Bounds on ground-state properties from bounds on energies

Example 1: [NC···H···H]⁻ with H1 1.18 Å from C and 1.17 Å from H4 (singlet), in 6-31G*

The reacting complex [NC···H···H]⁻, with H1 1.18 Å from C and 1.17 Å from H4, in a straight line. Its nuclei are fixed at these points, in Å:
H1 0 0 1.476
C 0 0 0.296
N 0 0 −0.842
H4 0 0 2.646
We keep 12 electrons in 30 localized RHF/6-31G* orbitals, and freeze 4 core electrons. Filled in Hartree–Fock: 1 = σ(H1–C), 2 = σ(H1–H4), 3 = σ(C–N), 4 = πx(C–N), 5 = πy(C–N), 6 = sp(N). Empty: 7 = σ*(C–H1–H4), 8 = σ*(C–N), 9 = πx*(C–N), 10 = πy*(C–N). Outer (empty, and beyond the valence shells): 11 = s on H1; 12–20 = s, px, py, pz, dxy, dyz, dz², dxz, dx²−y² on C; 21–29 = s, px, py, pz, dxy, dyz, dz², dxz, dx²−y² on N; 30 = s on H4.

H is the Hamiltonian in these orbitals, defined by its integrals rounded to doubles, and E₀ is its lowest singlet energy, in this finite basis and not the continuum. Energies are in millihartree, measured from the Hartree–Fock energy, rounded to −93.36178 hartree. Hartree–Fock means the solution that our iterations reach, which need not be the lowest. Bounds are proved, rounding errors included, and other numbers are only computed. The bounds are rounded outwards, and the windows between them come from the printed numbers. A solve can stop short of its optimum, usually by under 0.1 millihartree, so two solves of the same program can differ slightly.

A lower bound L comes from a semidefinite program that writes H − L as a sum of squares, plus terms that vanish at this electron number and spin. The P, Q and G conditions supply the squares O†O in which O is a sum of terms a_p a_q (P), of terms a†_p a†_q (Q), or of terms a†_p a_q and a constant (G). The T2′ condition supplies (C + u)†(C + u) + (C + v)(C + v)†, whose three-body parts cancel. Here C is a sum of cubic terms a†_p a_q a_r, and u and v are sums of single annihilators. We use the doublet part of T2′, in which C has spin ½ and is a sum of terms E_pq a_r, where E_pq = a†_p↑ a_q↑ + a†_p↓ a_q↓. The dual program minimizes the energy over one- and two-electron density matrices that give the vanishing terms a zero mean and no allowed square a negative one. No real state need have these relaxed density matrices.

An upper bound comes from a trial state, for which we try two or more choices of orbitals and starting point, suggested by a rough solve with T2′, and keep the most promising. Apart from the bound, we compute the state's second-order perturbation correction, from a random sample of its terms if there are too many to sum. After the rough solve, each solve starts near the trial state's density matrices or from an earlier solution, so a relaxed value that hardly affects the lower bound can stay too close to the trial state's.

A selected-CI trial state of about 1 million determinants in localized orbitals gives E₀ ≤ −312.44, and second-order perturbation theory would lower its energy by 1.9. P, Q and G give E₀ ≥ −393.48, so the window between the bounds is 81.04 wide. Adding T2′ gives E₀ ≥ −316.83, a window of 4.39.

To bound the mean of an observable A, let E(λ) be the lowest singlet energy of H + λ(A − m), where m is the trial state's mean, rounded. Every lowest singlet of H has E(λ) ≤ E₀ + λ(⟨A⟩ − m), and E₀ ≤ U = −312.44. So a lower bound L on E(λ) gives ⟨A⟩ ≥ m − (U − L)/λ if λ > 0, and ⟨A⟩ ≤ m + (U − L)/|λ| if λ < 0.

If the window is W at λ = 0 and L falls by χλ²/2, the best |λ| is √(2W/χ), which bounds ⟨A⟩ to within √(2Wχ). We estimate χ as 2σ²/Δ, where σ² is the squared norm of (A − m)ψ and Δ is its mean excitation energy, both within the determinants of the trial state ψ. Each solve also gives the relaxed mean of A, and so that of H itself, which is L − λ(relaxed mean of A − m). At the best λ this equals U. So we raise |λ| if it lies below U, and lower |λ| if it lies above. For each sign we stop when it is near U, when the relaxed mean of A is nearly at the end of its range, or after four tries.

Observable 1 is the ionic weight, the sum of n↑n↓ over the orbitals (πy(C–N) ± πy*(C–N))/√2, which lie mostly at the bond's two ends. Its mean is 0.500 in Hartree–Fock and m = 0.394 in the trial state. The relaxed density matrices give 0.378 with P, Q and G, and 0.392 with T2′. Here σ² = 0.24 and Δ = 970, so χ ≈ 4.9×10⁻⁴.

With P, Q and G, W ≈ 81, so we start at |λ| = 570 and expect ±0.28.
λ | relaxed mean of A | E(λ) ≥ | ⟨A⟩ | relaxed mean of H − U
570 | 0.118 | −497.52 | ≥ m − 185.08/570 ≥ 0.069 | −28
720 | 0.091 | −540.96 | ≥ m − 228.52/720 ≥ 0.076 | −10
−570 | 1.847 | −718.67 | ≤ m + 406.23/570 ≤ 1.107 | 422
−210 | 0.652 | −421.75 | ≤ m + 109.31/210 ≤ 0.915 | −55
−310 | 0.835 | −455.19 | ≤ m + 142.75/310 ≤ 0.855 | −6
So 0.076 ≤ ⟨A⟩ ≤ 0.855.

With T2′, W ≈ 4.4, so we start at |λ| = 130 and expect ±0.066.
λ | relaxed mean of A | E(λ) ≥ | ⟨A⟩ | relaxed mean of H − U
130 | 0.314 | −322.30 | ≥ m − 9.86/130 ≥ 0.318 | 0.5
−130 | 0.485 | −322.43 | ≤ m + 9.99/130 ≤ 0.471 | 1.8
−110 | 0.469 | −320.77 | ≤ m + 8.33/110 ≤ 0.470 | −0.1
So 0.318 ≤ ⟨A⟩ ≤ 0.470.

Observable 2 is the number of electrons in the orbitals that Hartree–Fock leaves empty. Its mean is 0.000 in Hartree–Fock and m = 0.273 in the trial state. The relaxed density matrices give 0.401 with P, Q and G, and 0.289 with T2′. Here σ² = 0.53 and Δ = 2300, so χ ≈ 4.6×10⁻⁴.

With P, Q and G, W ≈ 81, so we start at |λ| = 590 and expect ±0.27.
λ | relaxed mean of A | E(λ) ≥ | ⟨A⟩ | relaxed mean of H − U
590 | 0.136 | −421.57 | ≥ m − 109.13/590 ≥ 0.088 | −28
750 | 0.114 | −445.34 | ≥ m − 132.90/750 ≥ 0.095 | −14
−590 | 5.558 | −1770.86 | ≤ m + 1458.42/590 ≤ 2.745 | 1660
−110 | 0.661 | −418.98 | ≤ m + 106.54/110 ≤ 1.242 | −64
−190 | 1.310 | −472.25 | ≤ m + 159.81/190 ≤ 1.115 | 37
−170 | 1.093 | −453.61 | ≤ m + 141.17/170 ≤ 1.104 | −2
So 0.095 ≤ ⟨A⟩ ≤ 1.104.

With T2′, W ≈ 4.4, so we start at |λ| = 140 and expect ±0.064.
λ | relaxed mean of A | E(λ) ≥ | ⟨A⟩ | relaxed mean of H − U
140 | 0.211 | −320.58 | ≥ m − 8.14/140 ≥ 0.214 | 0.5
−140 | 0.474 | −329.49 | ≤ m + 17.05/140 ≤ 0.395 | 11.1
−70 | 0.355 | −320.10 | ≤ m + 7.66/70 ≤ 0.383 | −1.9
−87 | 0.377 | −321.68 | ≤ m + 9.24/87 ≤ 0.380 | −0.2
So 0.214 ≤ ⟨A⟩ ≤ 0.380.

Observable 3 is the product S·S′ of the spins in the orbitals (σ(C–N) ± σ*(C–N))/√2, which lie mostly at the bond's two ends. Its mean is −0.375 in Hartree–Fock and m = −0.390 in the trial state. The relaxed density matrices give −0.393 with P, Q and G, and −0.390 with T2′. Here σ² = 0.14 and Δ = 3700, so χ ≈ 7.6×10⁻⁵.

With P, Q and G, W ≈ 81, so we start at |λ| = 1500 and expect ±0.11.
λ | relaxed mean of A | E(λ) ≥ | ⟨A⟩ | relaxed mean of H − U
1500 | −0.525 | −521.85 | ≥ m − 209.41/1500 ≥ −0.530 | −7
−1500 | −0.239 | −522.83 | ≤ m + 210.39/1500 ≤ −0.249 | 16
So −0.530 ≤ ⟨A⟩ ≤ −0.249.

With T2′, W ≈ 4.4, so we start at |λ| = 340 and expect ±0.026.
λ | relaxed mean of A | E(λ) ≥ | ⟨A⟩ | relaxed mean of H − U
340 | −0.419 | −321.71 | ≥ m − 9.27/340 ≥ −0.418 | 0.6
−340 | −0.360 | −321.96 | ≤ m + 9.52/340 ≤ −0.362 | 0.7
So −0.418 ≤ ⟨A⟩ ≤ −0.362.

Observable 4 is the dipole moment along z, about the origin, in atomic units, with the nuclei and any core included. Its mean is −2.080 in Hartree–Fock and m = −2.118 in the trial state. The relaxed density matrices give −1.919 with P, Q and G, and −2.107 with T2′. Here σ² = 9.7 and Δ = 650, so χ ≈ 0.030.

With P, Q and G, W ≈ 81, so we start at |λ| = 73 and expect ±2.2.
λ | relaxed mean of A | E(λ) ≥ | ⟨A⟩ | relaxed mean of H − U
73 | −4.845 | −488.78 | ≥ m − 176.34/73 ≥ −4.534 | 23
64 | −4.518 | −465.75 | ≥ m − 153.31/64 ≥ −4.514 | 0
−73 | 2.276 | −543.02 | ≤ m + 230.58/73 ≤ 1.041 | 90
−48 | 0.462 | −456.80 | ≤ m + 144.36/48 ≤ 0.890 | −21
−54 | 0.861 | −473.50 | ≤ m + 161.06/54 ≤ 0.865 | 0
So −4.514 ≤ ⟨A⟩ ≤ 0.865.

With T2′, W ≈ 4.4, so we start at |λ| = 17 and expect ±0.51.
λ | relaxed mean of A | E(λ) ≥ | ⟨A⟩ | relaxed mean of H − U
17 | −2.774 | −322.34 | ≥ m − 9.90/17 ≥ −2.701 | 1.3
15 | −2.698 | −321.10 | ≥ m − 8.66/15 ≥ −2.696 | 0.0
−17 | −1.424 | −322.79 | ≤ m + 10.35/17 ≤ −1.509 | 1.4
−15 | −1.504 | −321.49 | ≤ m + 9.05/15 ≤ −1.514 | 0.2
So −2.696 ≤ ⟨A⟩ ≤ −1.514.

Observable 5 is the net charge of C, from intrinsic atomic orbitals (built on a minimal ANO-RCC basis), with any outer orbital counted on its own atom. Its mean is −0.105 in Hartree–Fock and m = −0.151 in the trial state. The relaxed density matrices give −0.185 with P, Q and G, and −0.153 with T2′. Here σ² = 1.2 and Δ = 1400, so χ ≈ 0.0017.

With P, Q and G, W ≈ 81, so we start at |λ| = 310 and expect ±0.52.
λ | relaxed mean of A | E(λ) ≥ | ⟨A⟩ | relaxed mean of H − U
310 | −1.052 | −533.69 | ≥ m − 221.25/310 ≥ −0.865 | 58
230 | −0.807 | −471.94 | ≥ m − 159.50/230 ≥ −0.845 | −9
−310 | 0.610 | −506.58 | ≤ m + 194.14/310 ≤ 0.476 | 42
−250 | 0.457 | −465.53 | ≤ m + 153.09/250 ≤ 0.462 | −1
So −0.845 ≤ ⟨A⟩ ≤ 0.462.

With T2′, W ≈ 4.4, so we start at |λ| = 72 and expect ±0.12.
λ | relaxed mean of A | E(λ) ≥ | ⟨A⟩ | relaxed mean of H − U
72 | −0.340 | −323.71 | ≥ m − 11.27/72 ≥ −0.308 | 2.3
57 | −0.301 | −321.17 | ≥ m − 8.73/57 ≥ −0.305 | −0.2
−72 | 0.034 | −323.40 | ≤ m + 10.96/72 ≤ 0.002 | 2.4
−57 | −0.005 | −320.92 | ≤ m + 8.48/57 ≤ −0.002 | −0.2
So −0.305 ≤ ⟨A⟩ ≤ −0.002.

Observable 6 is the occupation of πx(C–N). Its mean is 2.000 in Hartree–Fock and m = 1.924 in the trial state. The relaxed density matrices give 1.908 with P, Q and G, and 1.921 with T2′. Here σ² = 0.10 and Δ = 1800, so χ ≈ 1.1×10⁻⁴.

With P, Q and G, W ≈ 81, so we start at |λ| = 1200 and expect ±0.13.
λ | relaxed mean of A | E(λ) ≥ | ⟨A⟩ | relaxed mean of H − U
1200 | 0.025 | −1984.37 | ≥ m − 1671.93/1200 ≥ 0.530 | 607
370 | 0.906 | −487.03 | ≥ m − 174.59/370 ≥ 1.452 | 202
190 | 1.767 | −406.57 | ≥ m − 94.13/190 ≥ 1.428 | −64
280 | 1.547 | −428.85 | ≥ m − 116.41/280 ≥ 1.508 | −11
−1200 | 1.978 | −437.30 | ≤ m + 124.86/1200 ≤ 2.029 | −60
−2500 | 1.987 | −514.37 | ≤ m + 201.93/2500 ≤ 2.005 | −44
−3900 | 1.991 | −606.09 | ≤ m + 293.65/3900 ≤ 2.000 | −32
−5100 | 1.994 | −688.40 | ≤ m + 375.96/5100 ≤ 1.998 | −19
So 1.508 ≤ ⟨A⟩ ≤ 1.998.

With T2′, W ≈ 4.4, so we start at |λ| = 280 and expect ±0.031.
λ | relaxed mean of A | E(λ) ≥ | ⟨A⟩ | relaxed mean of H − U
280 | 1.688 | −335.45 | ≥ m − 23.01/280 ≥ 1.841 | 43.1
76 | 1.903 | −317.71 | ≥ m − 5.27/76 ≥ 1.854 | −3.7
130 | 1.883 | −319.36 | ≥ m − 6.92/130 ≥ 1.870 | −1.6
150 | 1.873 | −320.28 | ≥ m − 7.84/150 ≥ 1.871 | −0.2
−280 | 1.951 | −320.87 | ≤ m + 8.43/280 ≤ 1.955 | −0.9
So 1.871 ≤ ⟨A⟩ ≤ 1.955.

Example 2: thioformamide with its C–H6 bond stretched to 1.25 Å, in the valence orbitals of 6-31G

The definitions and methods carry over from above, with every symbol now referring to this example.

Thioformamide (CH₃NS, SMILES NC=S), with its C–H6 bond stretched from 1.09 to 1.25 Å. Its nuclei are fixed at these points, in Å:
N 0.254 −1.517 0
C −0.497 −0.411 0
S 0.114 1.097 0
H4 1.257 −1.416 0
H5 −0.144 −2.441 0
H6 −1.732 −0.605 0
We keep 18 electrons in 15 localized RHF/6-31G valence orbitals, freeze 14 core electrons and leave out everything beyond the span of the intrinsic atomic orbitals (built on a minimal ANO-RCC basis). Filled in Hartree–Fock: 1 = σ(N–C), 2 = πz(N–C), 3 = σ(N–H4), 4 = σ(N–H5), 5 = σ(C–S), 6 = πz(C–S), 7 = σ(C–H6), 8 = s(S), 9 = p(S). Empty: 10 = σ*(N–C), 11 = πz*(N–C–S), 12 = σ*(N–H4), 13 = σ*(N–H5), 14 = σ*(C–S), 15 = σ*(C–H6).

Energies are in millihartree, measured from the Hartree–Fock energy, rounded to −491.48480 hartree.

A selected-CI trial state of about 500,000 determinants in localized orbitals gives E₀ ≤ −166.80, and second-order perturbation theory would lower its energy by 0.03. P, Q and G give E₀ ≥ −214.96, so the window between the bounds is 48.16 wide. Adding T2′ gives E₀ ≥ −168.35, a window of 1.55.

Every lowest singlet of H has E(λ) ≤ E₀ + λ(⟨A⟩ − m), and E₀ ≤ U = −166.80.

Observable 1 is the ionic weight, the sum of n↑n↓ over the orbitals (σ(C–H6) ± σ*(C–H6))/√2, which lie mostly at the bond's two ends. Its mean is 0.500 in Hartree–Fock and m = 0.389 in the trial state. The relaxed density matrices give 0.376 with P, Q and G, and 0.389 with T2′. Here σ² = 0.24 and Δ = 1400, so χ ≈ 3.4×10⁻⁴.

With P, Q and G, W ≈ 48, so we start at |λ| = 530 and expect ±0.18.
λ | relaxed mean of A | E(λ) ≥ | ⟨A⟩ | relaxed mean of H − U
530 | 0.228 | −263.07 | ≥ m − 96.27/530 ≥ 0.207 | −11
610 | 0.211 | −276.63 | ≥ m − 109.83/610 ≥ 0.208 | −1
−530 | 0.622 | −272.06 | ≤ m + 105.26/530 ≤ 0.588 | 18
−440 | 0.585 | −252.79 | ≤ m + 85.99/440 ≤ 0.585 | 0
So 0.208 ≤ ⟨A⟩ ≤ 0.585.

With T2′, W ≈ 1.6, so we start at |λ| = 97 and expect ±0.033.
λ | relaxed mean of A | E(λ) ≥ | ⟨A⟩ | relaxed mean of H − U
97 | 0.356 | −170.00 | ≥ m − 3.20/97 ≥ 0.356 | 0.0
−97 | 0.423 | −169.98 | ≤ m + 3.18/97 ≤ 0.422 | 0.1
So 0.356 ≤ ⟨A⟩ ≤ 0.422.

Observable 2 is the occupation of σ(C–H6). Its mean is 2.000 in Hartree–Fock and m = 1.965 in the trial state. The relaxed density matrices give 1.957 with P, Q and G, and 1.964 with T2′. Here σ² = 0.062 and Δ = 1400, so χ ≈ 8.9×10⁻⁵.

With P, Q and G, W ≈ 48, so we start at |λ| = 1000 and expect ±0.092.
λ | relaxed mean of A | E(λ) ≥ | ⟨A⟩ | relaxed mean of H − U
1000 | 0.143 | −1066.87 | ≥ m − 900.07/1000 ≥ 1.064 | 922
190 | 1.926 | −218.93 | ≥ m − 52.13/190 ≥ 1.690 | −45
410 | 1.673 | −241.72 | ≥ m − 74.92/410 ≥ 1.782 | 45
350 | 1.838 | −230.45 | ≥ m − 63.65/350 ≥ 1.783 | −19
−1000 | 1.988 | −228.12 | ≤ m + 61.32/1000 ≤ 2.027 | −38
−2300 | 1.996 | −264.26 | ≤ m + 97.46/2300 ≤ 2.008 | −26
−3600 | 1.998 | −305.61 | ≤ m + 138.81/3600 ≤ 2.004 | −20
−4900 | 1.9986 | −348.82 | ≤ m + 182.02/4900 ≤ 2.003 | −17
So 1.783 ≤ ⟨A⟩ ≤ 2.003. The upper end is no news, as A ≤ 2 in any state.

With T2′, W ≈ 1.6, so we start at |λ| = 190 and expect ±0.017.
λ | relaxed mean of A | E(λ) ≥ | ⟨A⟩ | relaxed mean of H − U
190 | 1.9347 | −170.91 | ≥ m − 4.11/190 ≥ 1.943 | 1.6
130 | 1.947 | −169.49 | ≥ m − 2.69/130 ≥ 1.944 | −0.4
150 | 1.943 | −169.88 | ≥ m − 3.08/150 ≥ 1.944 | 0.2
−190 | 1.9765 | −169.46 | ≤ m + 2.66/190 ≤ 1.979 | −0.5
−240 | 1.9787 | −170.09 | ≤ m + 3.29/240 ≤ 1.979 | 0.0
So 1.944 ≤ ⟨A⟩ ≤ 1.979.

Observable 3 is the product S·S′ of the spins in the orbitals (σ(N–H4) ± σ*(N–H4))/√2, which lie mostly at the bond's two ends. Its mean is −0.375 in Hartree–Fock and m = −0.434 in the trial state. The relaxed density matrices give −0.447 with P, Q and G, and −0.434 with T2′. Here σ² = 0.14 and Δ = 2000, so χ ≈ 1.4×10⁻⁴.

With P, Q and G, W ≈ 48, so we start at |λ| = 830 and expect ±0.12.
λ | relaxed mean of A | E(λ) ≥ | ⟨A⟩ | relaxed mean of H − U
830 | −0.545 | −267.58 | ≥ m − 100.78/830 ≥ −0.556 | −9
−830 | −0.286 | −272.75 | ≤ m + 105.95/830 ≤ −0.306 | 17
−700 | −0.307 | −254.93 | ≤ m + 88.13/700 ≤ −0.308 | 1
So −0.556 ≤ ⟨A⟩ ≤ −0.308.

With T2′, W ≈ 1.6, so we start at |λ| = 150 and expect ±0.021.
λ | relaxed mean of A | E(λ) ≥ | ⟨A⟩ | relaxed mean of H − U
150 | −0.456 | −170.00 | ≥ m − 3.20/150 ≥ −0.456 | 0.1
−150 | −0.412 | −169.95 | ≤ m + 3.15/150 ≤ −0.413 | 0.2
So −0.456 ≤ ⟨A⟩ ≤ −0.413.

Observable 4 is the probability n↑n↓ that πz*(N–C–S) holds two electrons. Its mean is 0.000 in Hartree–Fock and m = 0.021 in the trial state. The relaxed density matrices give 0.032 with P, Q and G, and 0.022 with T2′. Here σ² = 0.021 and Δ = 860, so χ ≈ 4.9×10⁻⁵.

With P, Q and G, W ≈ 48, so we start at |λ| = 1400 and expect ±0.069.
λ | relaxed mean of A | E(λ) ≥ | ⟨A⟩ | relaxed mean of H − U
1400 | 0.002 | −232.16 | ≥ m − 65.36/1400 ≥ −0.026 | −39
3500 | 0.001 | −273.91 | ≥ m − 107.11/3500 ≥ −0.010 | −37
−1400 | 0.989 | −1098.46 | ≤ m + 931.66/1400 ≤ 0.687 | 424
−400 | 0.209 | −244.00 | ≤ m + 77.20/400 ≤ 0.214 | −2
So −0.010 ≤ ⟨A⟩ ≤ 0.214. The lower end is no news, as A ≥ 0 in any state.

With T2′, W ≈ 1.6, so we start at |λ| = 260 and expect ±0.013.
λ | relaxed mean of A | E(λ) ≥ | ⟨A⟩ | relaxed mean of H − U
260 | 0.0109 | −169.80 | ≥ m − 3.00/260 ≥ 0.009 | −0.4
310 | 0.0100 | −170.33 | ≥ m − 3.53/310 ≥ 0.009 | −0.1
−260 | 0.0581 | −172.15 | ≤ m + 5.35/260 ≤ 0.042 | 4.3
−130 | 0.033 | −169.16 | ≤ m + 2.36/130 ≤ 0.040 | −0.8
−160 | 0.037 | −169.59 | ≤ m + 2.79/160 ≤ 0.039 | −0.2
So 0.009 ≤ ⟨A⟩ ≤ 0.039.

Observable 5 is the net charge of N, from intrinsic atomic orbitals (built on a minimal ANO-RCC basis), with any outer orbital counted on its own atom. Its mean is −0.402 in Hartree–Fock and m = −0.343 in the trial state. The relaxed density matrices give −0.318 with P, Q and G, and −0.342 with T2′. Here σ² = 1.1 and Δ = 1300, so χ ≈ 0.0017.

With P, Q and G, W ≈ 48, so we start at |λ| = 240 and expect ±0.40.
λ | relaxed mean of A | E(λ) ≥ | ⟨A⟩ | relaxed mean of H − U
240 | −0.768 | −264.49 | ≥ m − 97.69/240 ≥ −0.751 | 4
−240 | 0.192 | −281.21 | ≤ m + 114.41/240 ≤ 0.134 | 14
−210 | 0.126 | −266.15 | ≤ m + 99.35/210 ≤ 0.131 | −1
So −0.751 ≤ ⟨A⟩ ≤ 0.131.

With T2′, W ≈ 1.6, so we start at |λ| = 43 and expect ±0.074.
λ | relaxed mean of A | E(λ) ≥ | ⟨A⟩ | relaxed mean of H − U
43 | −0.428 | −170.15 | ≥ m − 3.35/43 ≥ −0.421 | 0.3
−43 | −0.253 | −170.31 | ≤ m + 3.51/43 ≤ −0.261 | 0.4
So −0.421 ≤ ⟨A⟩ ≤ −0.261.

Observable 6 is the bond order, half the occupation of σ(N–H4) minus half that of σ*(N–H4). Its mean is 1.000 in Hartree–Fock and m = 0.978 in the trial state. The relaxed density matrices give 0.970 with P, Q and G, and 0.978 with T2′. Here σ² = 0.035 and Δ = 2000, so χ ≈ 3.5×10⁻⁵.

With P, Q and G, W ≈ 48, so we start at |λ| = 1700 and expect ±0.058.
λ | relaxed mean of A | E(λ) ≥ | ⟨A⟩ | relaxed mean of H − U
1700 | −0.912 | −1749.47 | ≥ m − 1582.67/1700 ≥ 0.047 | 1630
240 | 0.954 | −218.45 | ≥ m − 51.65/240 ≥ 0.762 | −46
590 | 0.853 | −239.16 | ≥ m − 72.36/590 ≥ 0.855 | 1
−1700 | 0.993 | −228.92 | ≤ m + 62.12/1700 ≤ 1.015 | −37
−3600 | 0.997 | −262.45 | ≤ m + 95.65/3600 ≤ 1.005 | −27
−5600 | 0.9984 | −302.26 | ≤ m + 135.46/5600 ≤ 1.003 | −21
So 0.855 ≤ ⟨A⟩ ≤ 1.003. The upper end is no news, as A ≤ 1 in any state.

With T2′, W ≈ 1.6, so we start at |λ| = 300 and expect ±0.011.
λ | relaxed mean of A | E(λ) ≥ | ⟨A⟩ | relaxed mean of H − U
300 | 0.9571 | −171.01 | ≥ m − 4.21/300 ≥ 0.963 | 2.1
190 | 0.9673 | −169.31 | ≥ m − 2.51/190 ≥ 0.964 | −0.5
220 | 0.9650 | −169.66 | ≥ m − 2.86/220 ≥ 0.965 | 0.0
−300 | 0.9857 | −169.58 | ≤ m + 2.78/300 ≤ 0.988 | −0.5
−370 | 0.9869 | −170.16 | ≤ m + 3.36/370 ≤ 0.988 | −0.1
So 0.965 ≤ ⟨A⟩ ≤ 0.988.